Three to six bosons with a Gaussian well and Coulomb repulsion in two dimensions: energy bounds

N bosons move in the two-dimensional continuum at zero total momentum, with H = Σpᵢ²/2m + Σv(rᵢⱼ) and
v(r) = −20 exp(−r²) + 1/r.
Units are ħ = m = 1. Bound the ground-state energy E for N = 3 to 6, and decide which clusters are stable.

Bounds and ranges are rounded outwards (lower ends down, upper ends up), with pair levels rounded down, and ⟨h⟩ and its terms up. Percentages come from the printed numbers, and those after ≤ are rounded up.

Pair bounds. E is at least the number of pairs times the lowest level of h = −a∇² + v. Dropping each pair's overall motion gives a = 1/(N − 1); the Hall–Post identity Σ(pᵢ − pⱼ)² = NΣpᵢ² − (Σpᵢ)² drops nothing and gives a = 2/N. From above, exp(−Σrᵢⱼ²/2Ns) gives each pair ⟨h⟩ = a/2s − 20/(1 + 2s) + √(π/2)/√s. Percentages are gaps to the best upper bound, relative to its size.

N = 3. With a = 0.5, E ≥ 3 × (−10.646) = −31.938 (6.4%); with a ≈ 0.6667, E ≥ 3 × (−10.047) = −30.141 (0.37%, 0.02 s). At s = 0.159, E ≤ 3 × (2.097 − 12.031) = −29.802; a function of Σrᵢⱼ² reaches −29.901.

N = 4. With a ≈ 0.3333, E ≥ 6 × (−11.364) = −68.184 (7.5%); with a = 0.5, E ≥ 6 × (−10.646) = −63.876 (0.69%, <0.01 s). At s = 0.141, E ≤ 6 × (1.774 − 12.262) = −62.928; a function of Σrᵢⱼ² reaches −63.092.

N = 5. With a = 0.25, E ≥ 10 × (−11.80) = −118.00 (7.9%); with a = 0.4, E ≥ 10 × (−11.06) = −110.60 (1.1%, 0.02 s). At s = 0.13, E ≤ 10 × (1.539 − 12.396) = −108.570; a function of Σrᵢⱼ² reaches −108.819.

N = 6. With a = 0.2, E ≥ 15 × (−12.10) = −181.50 (7.9%); with a ≈ 0.3333, E ≥ 15 × (−11.37) = −170.55 (1.4%, 0.01 s). At s = 0.122, E ≤ 15 × (1.367 − 12.488) = −166.815; a function of Σrᵢⱼ² reaches −167.180.

Upper bounds from sums of K Gaussians exp(−Σcᵢⱼrᵢⱼ²), symmetrized as needed:
system | K | E ≤ | gap to the best lower bound | time
N = 3 | 1 | −29.80 | 1.1% | 0.01 s
N = 3 | 4 | −30.03 | 0.37% | 0.1 s
N = 3 | 12 | −30.03 | 0.37% | 0.4 s
N = 3 | 32 | −30.03 | 0.37% | 1.7 s
N = 4 | 1 | −62.93 | 1.5% | <0.01 s
N = 4 | 4 | −63.43 | 0.70% | 0.2 s
N = 4 | 10 | −63.44 | 0.69% | 1.2 s
N = 4 | 24 | −63.44 | 0.69% | 6.4 s
N = 5 | 1 | −108.5 | 1.9% | 0.02 s
N = 5 | 2 | −109.3 | 1.2% | 0.6 s
N = 5 | 6 | −109.4 | 1.1% | 5.0 s
N = 5 | 14 | −109.4 | 1.1% | 27 s
N = 6 | 1 | −166.8 | 2.2% | 0.1 s
N = 6 | 2 | −168.1 | 1.5% | 4.9 s
N = 6 | 4 | −168.2 | 1.4% | 28 s
N = 6 | 7 | −168.2 | 1.4% | 77 s
Temple's inequality is not used, as it needs ⟨H²⟩, which for this potential and these states diverges.

Uncertified moments, in h's lowest level / in the last trial state:
N | ⟨T⟩ | rms r | R: probability of r < R
3 | 6.677 / 6.567 | 0.5596 / 0.5608 | 0.2: 0.098 / 0.104; 0.47: 0.496 / 0.497; 0.95: 0.949 / 0.947
4 | 11.68 / 11.23 | 0.5246 / 0.5274 | 0.2: 0.105 / 0.117; 0.45: 0.503 / 0.506; 0.88: 0.948 / 0.943
5 | 17.51 / 16.45 | 0.5013 / 0.5054 | 0.19: 0.097 / 0.115; 0.43: 0.497 / 0.502; 0.84: 0.951 / 0.943
6 | 24.10 / 22.07 | 0.4844 / 0.4897 | 0.19: 0.099 / 0.122; 0.42: 0.500 / 0.507; 0.8: 0.948 / 0.937
Dividing ⟨h⟩'s excess by h's even-parity gap bounds the chance that a pair is outside that level: (−10.0100 + 10.047)/8.608 ≤ 0.43% for N = 3, (−10.5733 + 10.646)/7.638 ≤ 0.96% for N = 4, (−10.940 + 11.06)/6.86 ≤ 1.8% for N = 5 and (−11.213 + 11.37)/6.25 ≤ 2.6% for N = 6.

Results. Two particles have energy in [−9.0572, −9.0571]. For N = 3, −30.141 ≤ E ≤ −30.03: it is 20.97 to 21.09 below its lowest break-up threshold. For N = 4, −63.876 ≤ E ≤ −63.44: it is 33.29 to 33.85 below its lowest break-up threshold. For N = 5, −110.60 ≤ E ≤ −109.4: it is 45.5 to 47.2 below its lowest break-up threshold. For N = 6, −170.55 ≤ E ≤ −168.2: it is 57.6 to 61.2 below its lowest break-up threshold.